Relaxation rate of a birth–death process with self-repressed production

A count n = 0, 1, 2, … rises by one at rate b(n) = 4n + 4/(n + 6) (division + self-repressed production) and falls by one at rate d(n) = 4n + 0.2n(n − 1) + 0.02n(n − 1)(n − 2) (decay + pairwise competition + three-body loss). Bound the generator's gap Δ, with no cut-off on n.

Bounds are rounded outwards (lower ones down, upper ones up), and the constant B in Hardy's inequality is rounded up. Percentages come from the printed bounds.

For any observable f, the differences f(n+1) − f(n) decay under a tridiagonal matrix whose row n is −d(n), a(n) = b(n) + d(n+1), −b(n+1). Constants drop out, so its lowest level is Δ. A positive trial vector with successive ratios v(n) gives Chen's Barta-type bound Δ ≥ inf κ(n), κ = a(n) − d(n)/v(n−1) − b(n+1)v(n).
With v = 1, κ = (3n⁴ + 56n³ + 347n² + 714n + 200)/[50(n + 6)(n + 7)], and runs 2/21, 33/70, 0.976, 1.60, 2.36, 3.23, …. Its least value is at n = 0, so Δ ≥ 2/21.

From π(n+1)/π(n) = b(n)/d(n+1), the equilibrium π runs 0.707, 0.118, 0.064, 0.041, 0.027, 0.018, 0.011, 0.0066, 0.0038, 0.0020, …, with median 0. Hardy's inequality gives Δ ≥ 1/(4B), where B is the largest product of a tail's probability and the resistance Σ1/(πb) between it and the median. From the unrounded π, the largest is 0.1749 × 3.977 for n ≥ 2. So Δ ≥ 1/(4 × 0.696) ≥ 0.359.

To force κ ≥ x, take p(n) = b(n+1)v(n) from the pivots p(n) = a(n) − x − b(n)d(n)/p(n−1). Long values of b, d and a are shown to five digits, but used unrounded:
n | b | d | a | p at x = 1.22, rounded down | at 1.23, up
0 | 2/3 | 0 | 14/3 | 3.446 | 3.437
1 | 32/7 | 4 | 454/35 | 6.445 | 6.422
2 | 8.5 | 8.4 | 21.82 | 9.521 | 9.472
3 | 112/9 | 13.32 | 7048/225 | 12.69 | 12.6
4 | 16.4 | 18.88 | 41.6 | 15.98 | 15.8
5 | 224/11 | 25.2 | 2902/55 | 19.43 | 19.06
6 | 73/3 | 32.4 | 974/15 | 23.13 | 22.34
7 | 368/13 | 40.6 | 78.228 | 27.31 | 25.56
8 | 226/7 | 49.92 | 92.766 | 32.53 | 28.49
9 | 544/15 | 60.48 | 326/3 | 40.01 | 30.45
10 | 40.25 | 72.4 | 126.05 | 51.99 | 29.12
11 | 752/17 | 85.8 | 12328/85 | – | 13.47
12 | 434/9 | 100.8 | 165.74 | – | −196.3
As p(10) ≥ b(11), continue with v = 1. Then κ(11 + j) − 1.22 ≥ (3j⁴ + 188j³ + 4312j² + 42513j + 149834)/[50(j + 17)(j + 18)] ≥ 0, so Δ ≥ 1.22. The pivot −196.3 shows that a finite block has a level at or below 1.23, so Δ ≤ 1.23.

The same two tests, with x optimized:
pivots kept | tail v | Δ ≥ | Δ ≤ | width over the best upper bound | seconds
2 | 1 | 0.291 | 2.86 | 209% | 0.1
5 | 1 | 0.922 | 1.54 | 50% | 0.1
7 | 1 | 1.144 | 1.327 | 15% | 0.1
10 | 1 | 1.2206 | 1.240 | 1.6% | 0.1
12 | 1 | 1.22620 | 1.2294 | 0.26% | 0.1
15 | 1 | 1.22705 | 1.22719 | 0.011% | 0.1
17 | 1 | 1.22707 | 1.22709 | 0.0016% | 0.1

So 1.22707 ≤ Δ ≤ 1.22709, a width of 0.0016% of the upper bound. Hardy reaches 29% of that bound, and v = 1 reaches 7.8%. The test function n has ⟨b⟩/Var n ≈ 3.59/2.39, about 1.22 times that bound (uncertified).